Order of two Bloch levels at k = (1/2, 1, 0) in a base-centred orthorhombic lattice with space group Aem2

A particle in the infinite continuum has H = −∇² + V, with

V = 0.5 C₁ − 0.4 C₂ + 0.2 C₃
C₁ = cos x
C₂ = sin x sin y cos z
C₃ = cos x sin 2z

The coordinates are the phases bᵢ·r of the conventional cell's reciprocal basis, so ∇² = ∂x² + 1.5∂y² + 2∂z², with energies in units of ħ²b₁²/2m. Reciprocal vectors G = (h, j, l) have integer entries with j + l even, and |G|² = h² + 1.5j² + 2l².

At Bloch vector k = (1/2, 1, 0), sector A is odd under (x, y, z) → (−x, y + π, z) and (x, −y + π, z). Sector B is even under (−x, y + π, z), and odd under (x, −y + π, z). Bound their lowest levels, E_A and E_B, and Δ = E_B − E_A.

Bounds are rounded outwards (lower ones down, upper ones up). Percentages, and bounds on Δ for this V, come from the printed numbers.

Term by term V ≥ −(0.5×1 + 0.4×1 + 0.2×1) = −1.1, and subdividing the cell proves V ≥ v = −0.763.

Sector A has symmetrized waves of kinetic energy 1.75, 3.75, 7.75, …, of which nine are needed.

function | kinetic energy t | mean square
f₁ = cos(x/2) cos y | 1.75 | 1/4
f₂ = cos(3x/2) cos y | 3.75 | 1/4
f₃ = cos(5x/2) cos y | 7.75 | 1/4
f₄ = sin(x/2) sin 2y cos z | 8.25 | 1/8
f₅ = cos(x/2) cos y sin 2z | 9.75 | 1/8
f₆ = sin(3x/2) sin 2y cos z | 10.25 | 1/8
f₇ = cos(3x/2) cos y sin 2z | 11.75 | 1/8
f₈ = sin(5x/2) sin 2y cos z | 14.25 | 1/8
f₉ = cos(5x/2) cos y sin 2z | 15.75 | 1/8

C₁f₁ = (1/2) f₁ + (1/2) f₂
C₂f₁ = (1/4) f₄ + (1/4) f₆
C₃f₁ = (1/2) f₅ + (1/2) f₇
Vf₁ = 0.25 f₁ + 0.25 f₂ − 0.1 f₄ + 0.1 f₅ − 0.1 f₆ + 0.1 f₇
C₁f₂ = (1/2) f₁ + (1/2) f₃
C₂f₂ = −(1/4) f₄ + (1/4) f₈
C₃f₂ = (1/2) f₅ + (1/2) f₉
Vf₂ = 0.25 f₁ + 0.25 f₃ + 0.1 f₄ + 0.1 f₅ − 0.1 f₈ + 0.1 f₉

So f₁ has energy θ = 1.75 + 0.25 = 2, and squared couplings (after normalization) w₂ = 0.25² = 0.0625, w₄ = 0.1²/2 = 0.005, w₅ = 0.1²/2 = 0.005, w₆ = 0.1²/2 = 0.005 and w₇ = 0.1²/2 = 0.005. Orthogonal to f₁ and f₂, H ≥ t + v ≥ 7.75 − 0.763 = 6.987. So E = 1.9618 is a lower bound if the Schur complement of H − E on f₁ and f₂ is nonnegative. Each other function lowers that by at most the product of its couplings over t + v − E, which leaves 1/4 × [[a, b], [b, c]], with
a = 0.0382 − 0.005/5.5252 − 0.005/7.0252 − 0.005/7.5252 − 0.005/9.0252 ≥ 0.03536
c = 1.7882 − 0.0625/5.0252 − 0.005/5.5252 − 0.005/7.0252 − 0.005/11.5252 − 0.005/13.0252 ≥ 1.77332
|b| = |0.25 + 0.005/5.5252 − 0.005/7.0252| ≤ 0.2502
As a > 0 and ac ≥ b², E_A ≥ 1.9618. From above, f₁ + u f₂ has energy (2 + 0.5 u + 3.75 u²)/(1 + u²), and u = −0.14 gives E_A ≤ 1.9650.

Sector B starts at t = 1.75, 3.75, 7.75, …, of which nine are needed.

function | t | mean square
g₁ = sin(x/2) cos y | 1.75 | 1/4
g₂ = sin(3x/2) cos y | 3.75 | 1/4
g₃ = sin(5x/2) cos y | 7.75 | 1/4
g₄ = cos(x/2) sin 2y cos z | 8.25 | 1/8
g₅ = sin(x/2) cos y sin 2z | 9.75 | 1/8
g₆ = cos(3x/2) sin 2y cos z | 10.25 | 1/8
g₇ = sin(3x/2) cos y sin 2z | 11.75 | 1/8
g₈ = cos(5x/2) sin 2y cos z | 14.25 | 1/8
g₉ = sin(5x/2) cos y sin 2z | 15.75 | 1/8

C₁g₁ = −(1/2) g₁ + (1/2) g₂
C₂g₁ = (1/4) g₄ − (1/4) g₆
C₃g₁ = −(1/2) g₅ + (1/2) g₇
Vg₁ = −0.25 g₁ + 0.25 g₂ − 0.1 g₄ − 0.1 g₅ + 0.1 g₆ + 0.1 g₇
C₁g₂ = (1/2) g₁ + (1/2) g₃
C₂g₂ = (1/4) g₄ − (1/4) g₈
C₃g₂ = (1/2) g₅ + (1/2) g₉
Vg₂ = 0.25 g₁ + 0.25 g₃ − 0.1 g₄ + 0.1 g₅ + 0.1 g₈ + 0.1 g₉

Here θ = 1.75 − 0.25 = 1.5, and w₂ = 0.25² = 0.0625, w₄ = 0.1²/2 = 0.005, w₅ = 0.1²/2 = 0.005, w₆ = 0.1²/2 = 0.005 and w₇ = 0.1²/2 = 0.005. Keeping g₁ and g₂, with E = 1.4698 below 7.75 − 0.763:
a = 0.0302 − 0.005/6.0172 − 0.005/7.5172 − 0.005/8.0172 − 0.005/9.5172 ≥ 0.02755
c = 2.2802 − 0.0625/5.5172 − 0.005/6.0172 − 0.005/7.5172 − 0.005/12.0172 − 0.005/13.5172 ≥ 2.26658
|b| = |0.25 − 0.005/6.0172 + 0.005/7.5172| ≤ 0.24984
As a > 0 and ac ≥ b², E_B ≥ 1.4698. From above, g₁ + u g₂ has energy (1.5 + 0.5 u + 3.75 u²)/(1 + u²), and u = −0.11 gives E_B ≤ 1.4726.

So far −0.4952 ≤ Δ ≤ −0.4892, which already puts B lower. Now let P project on a sector's n functions of least kinetic energy, listed above or not. Ritz's upper bound ignores the rest. Schur's lower bound keeps the couplings to them, but lowers V to −0.763 among them. Aronszajn's lowers W = V + 0.763 ≥ 0 to WP(PWP)⁻¹PW, and also bounds the second level, which Temple's inequality needs.

sector | n | Ritz (upper) | Schur | Aronszajn | Temple | (upper − best lower)/splitting | time
A | 1 | 2.000 | 1.937 | 1.941 | 1.925 | 12% | 5 ms
A | 3 | 1.9648 | 1.9618 | 1.9619 | 1.9536 | 0.59% | 4 ms
A | 7 | 1.9633 | 1.9621 | 1.9621 | 1.9581 | 0.24% | 5 ms
A | 18 | 1.96223646 | 1.96223620 | 1.96223620 | 1.96223352 | 5.3×10⁻⁵% | 7 ms
B | 1 | 1.500 | 1.456 | 1.459 | 1.449 | 8.3% | 5 ms
B | 3 | 1.4725 | 1.4698 | 1.4698 | 1.4636 | 0.55% | 4 ms
B | 7 | 1.4712 | 1.4699 | 1.4699 | 1.4664 | 0.26% | 5 ms
B | 18 | 1.46999550 | 1.46999529 | 1.46999529 | 1.46999347 | 4.3×10⁻⁵% | 6 ms

Hence −0.49224117 ≤ Δ ≤ −0.49224070, and B is lower. Among all the levels at this k (uncertified), E_A is band 4 and E_B is band 2.

First-order perturbation theory gives Δ = −0.5. Second order gives 2 − 0.0625/2 − 0.005/6.5 − 0.005/8 − 0.005/8.5 − 0.005/10 ≈ 1.96627 for A, which is provably too high, by about 0.82% of |Δ|. For B it gives 1.5 − 0.0625/2 − 0.005/6.5 − 0.005/8 − 0.005/8.5 − 0.005/10 ≈ 1.46627, which is provably too low, by about 0.76% of |Δ|.

By Hellmann–Feynman, ⟨C⟩ is a level's slope in that term's amplitude. The means in the converged states are uncertified, and the last column is proved.

term | mean in f₁ | in state A | in g₁ | in state B | Δ without the term
C₁ | 1/2 | 0.35 | −1/2 | −0.60 | [−0.000001, 0.000001]
C₂ | 0 | 0.01 | 0 | 0.01 | [−0.493, −0.492]
C₃ | 0 | −0.01 | 0 | −0.01 | [−0.492, −0.491]